Finite-size gap criteria for a 6-state chain with a matrix-product ground state

On an infinite chain with the states |0⟩, |1⟩, |2⟩, |3⟩, |4⟩, |5⟩, Ω has amplitudes ⋯A(s₁)A(s₂)⋯, where
A(0) = [[0,0,0], [0,0,0], [2,0,0]]
A(1) = [[0,0,0], [2,0,0], [0,1,0]]
A(2) = [[0,0,2], [0,0,0], [0,0,0]]
A(3) = [[0,1,0], [0,0,−2], [0,0,0]]
A(4) = [[0,1,0], [0,0,0], [0,0,0]]
A(5) = [[1,0,0], [0,2,0], [0,0,−2]]
In H = Σhᵢ, each h projects 2 adjacent sites on the kernel of their density matrix in Ω. Bound the bulk gap Δ.

All bounds are rounded outwards (lower ones down, upper ones up). The percentage width comes from the printed bounds, as does the percentage after “at least”, which is rounded down.

The entries of A(s₁)A(s₂) give the 2-site states that occur in Ω:
(1,1): 4|20⟩ + 2|31⟩ + 2|41⟩ + |55⟩
(1,2): 2|21⟩ + 2|35⟩ + 2|45⟩ + |53⟩ + |54⟩
(1,3): −4|25⟩ − 2|33⟩ − 2|43⟩ + 2|52⟩
(2,1): 2|15⟩ − 4|30⟩ + 4|51⟩
(2,2): 2|13⟩ + 2|14⟩ − 2|31⟩ + 4|55⟩
(2,3): 4|12⟩ + 4|35⟩ − 4|53⟩
(3,1): 2|05⟩ + 2|11⟩ − 4|50⟩
(3,2): 2|03⟩ + 2|04⟩ + 2|15⟩ − 2|51⟩
(3,3): 4|02⟩ − 2|13⟩ + 4|55⟩
They span 9 of 36 dimensions. Products of length 2 span all 3×3 matrices and 3 sites have exactly 9 zero-energy states. So on any longer stretch those differ only by their end indices, and Ω is the infinite chain's only one. The range of h is the orthogonal complement, spanned by these vectors:
|00⟩; |01⟩; |10⟩; |22⟩; |23⟩; |24⟩; |32⟩; |34⟩; |40⟩; |42⟩; |44⟩
|14⟩ + |31⟩ − |41⟩; |14⟩ − |20⟩ + |31⟩ + |41⟩; |02⟩ + 2|13⟩ − |14⟩ + |31⟩ − |41⟩; 2|02⟩ + 2|14⟩ + |20⟩ − 2|31⟩ + |41⟩ − 2|55⟩
|03⟩ − |04⟩; |03⟩ + |30⟩ + |51⟩; |03⟩ + |04⟩ − 2|15⟩ − |30⟩
|05⟩ − |11⟩; |05⟩ + |11⟩ + |50⟩
|21⟩ − |45⟩; |12⟩ + |21⟩ − |35⟩; |12⟩ + |53⟩ − |54⟩; |12⟩ − |45⟩ + |53⟩ + |54⟩
|33⟩ − |43⟩; |33⟩ + |52⟩; |25⟩ − |43⟩ + |52⟩

H² is H plus anticommutators, and only those of overlapping terms can be negative. Projectors obey {h₁,h₂} ≥ −c(h₁ + h₂), where c² is the largest eigenvalue x < 1 of h₁h₂. Its distinct blocks with such an x above 0:
On the 20 states connected to |002⟩ h₁ and h₂ have ranks 14 and 14; x = 0.636
On the 12 states connected to |003⟩ h₁ and h₂ have ranks 9 and 9; (x − 1)⁶(44100x³ − 23419x² + 1444x − 16) = 0; x = 0.462
On the 5 states connected to |005⟩ h₁ and h₂ have ranks 4 and 4; (9x − 1)(x − 1)³ = 0; x = 1/9
On the 27 states connected to |012⟩ h₁ and h₂ have ranks 18 and 18; x = 0.619
On the 30 states connected to |022⟩ h₁ and h₂ have ranks 22 and 22; x = 0.576
On the 35 states connected to |023⟩ h₁ and h₂ have ranks 24 and 24; x = 0.497
On the 32 states connected to |025⟩ h₁ and h₂ have ranks 21 and 21; x = 0.522
On the 21 states connected to |122⟩ h₁ and h₂ have ranks 17 and 17; (x − 1)¹³(4036081x⁴ − 2283792x³ + 201614x² − 4928x + 16) = 0; x = 0.464
On the 7 states connected to |225⟩ h₁ and h₂ have ranks 6 and 6; (49x − 4)(x − 1)⁵ = 0; x = 4/49
So c ≤ 0.798: H² ≥ (1 − 2c)H has coefficient −0.596 and fails.

Finite-size criteria. Let εₘ be the least nonzero level of m consecutive terms. Here ε₃ ≥ 0.2138, so for weights wⱼ the translates of (Σwⱼhⱼ)² sum to at least ε₃(Σwⱼ)²H/3, by Cauchy–Schwarz. That sum counts the products of terms n apart with weight qₙ = Σwⱼwⱼ₊ₙ. Compared with q₁H², it lacks only products of commuting terms, which are ≥ 0, and h² = h bounds its excess.
Knabe's flat weights: w = (1, 1, 1), q = (3, 2, 1), so 2H² + H ≥ (3²/3)·0.2138H, which is empty unless ε₃ > 1/3.
Gosset and Mozgunov's j(m + 1 − j): w = (3, 4, 3), q = (34, 24, 9), so 24H² + 10H ≥ (10²/3)·0.2138H, which is empty unless ε₃ > 3/10.

The transfer map E(X) = ΣA(s)XA(s)ᵀ is [[1,2,4], [4,4,4], [4,1,4]] on X₁₁,X₂₂,X₃₃, [[2,−2], [2,−4]] on X₁₂,X₂₃ (likewise transposed) and −2 on X₁₃ (likewise transposed). From (x + 2)³(x − 2)(x − 9)(x² + 2x − 4)² = 0 its top eigenvalue is λ = 9, with left eigenvector L = diag(3, 2, 4) and right R = diag(7, 12, 8). The next in modulus is −3.236, so the correlation length is 0.978.

One site has density matrix [[112,0,0,0,0,0], [0,104,0,0,0,0], [0,0,96,0,0,0], [0,0,0,100,36,0], [0,0,0,36,36,0], [0,0,0,0,0,245]]/693. A single mode Σₓe^(ikx)(Oₓ − ⟨O⟩)Ω is orthogonal to Ω, so Δ is at most its energy f/S, where f and S are the Fourier sums over all x of ⟨O₀†HOₓ⟩ and of the connected Cₓ = ⟨O₀†Oₓ⟩. Cₓ and S come from unrounded values. The 9 best distinct bounds from the |s⟩⟨t|, with k the best multiple of π/2 or π/3 for each O:
O | ⟨O⟩ | C₀, C₁, C₂ | f | k | S | Δ ≤
|0⟩⟨0| | 16/99 | 0.135, −256/9801, 0.00580 | 0.1456 − (64/2673) cos k | π | 0.2027 | 0.837
|1⟩⟨0| | 0 | 16/99, 0, −64/8019 | 0.186 | π/2 | 0.176 | 1.06
|2⟩⟨2| | 32/231 | 0.119, −0.0192, 0.00817 | 0.14023 − 0.017591 cos k | π | 0.17691 | 0.893
|5⟩⟨0| | 0 | 16/99, −32/891, 64/8019 | 0.1706 − 0.01717 cos k | π | 16/63 | 0.740
|5⟩⟨1| | 0 | 104/693, −80/6237, 0.00684 | 0.1348 − 0.007634 cos k | π | 136/693 | 0.726
|5⟩⟨2| | 0 | 32/231, −64/2079, 0.00684 | 0.1375 − 0.01472 cos k | π | 32/147 | 0.700
|5⟩⟨3| | 0 | 100/693, −184/6237, 0.0105 | 0.115 − 0.0149 cos k | π | 460/1947 | 0.550
|5⟩⟨4| | 0 | 4/77, 8/693, 16/6237 | 0.0550 + 0.00552 cos k | 0 | 84/1045 | 0.753
|5⟩⟨5| | 35/99 | 0.229, 8/363, −16/3267 | 0.2623 + 0.007981 cos k | 0 | 0.2646 | 1.03
Optimizing a plane wave of one tensor B that replaces the A's on 1, 2 sites (45, 270 parameters, 0.2 s) gives Δ ≤ 0.203, 0.185 at k = π.

The lower bounds from each length follow, but no length makes a finite-size criterion positive. A semidefinite program also finds a γ for which H² − γH splits into positive m-term pieces and positive distant products, so Δ ≥ γ.
m | largest matrix | εₘ ≥ | unknowns in the program | γ | seconds
2 | 35 | 0.2025 | 46 | fails (≈ −0.25) | 0.09
3 | 182 | 0.2138 | 2325 | 0.166 | 8

So 0.166 ≤ Δ ≤ 0.185, a width of 10% of the upper bound. The level ε₃ exceeds Δ by at least 15%.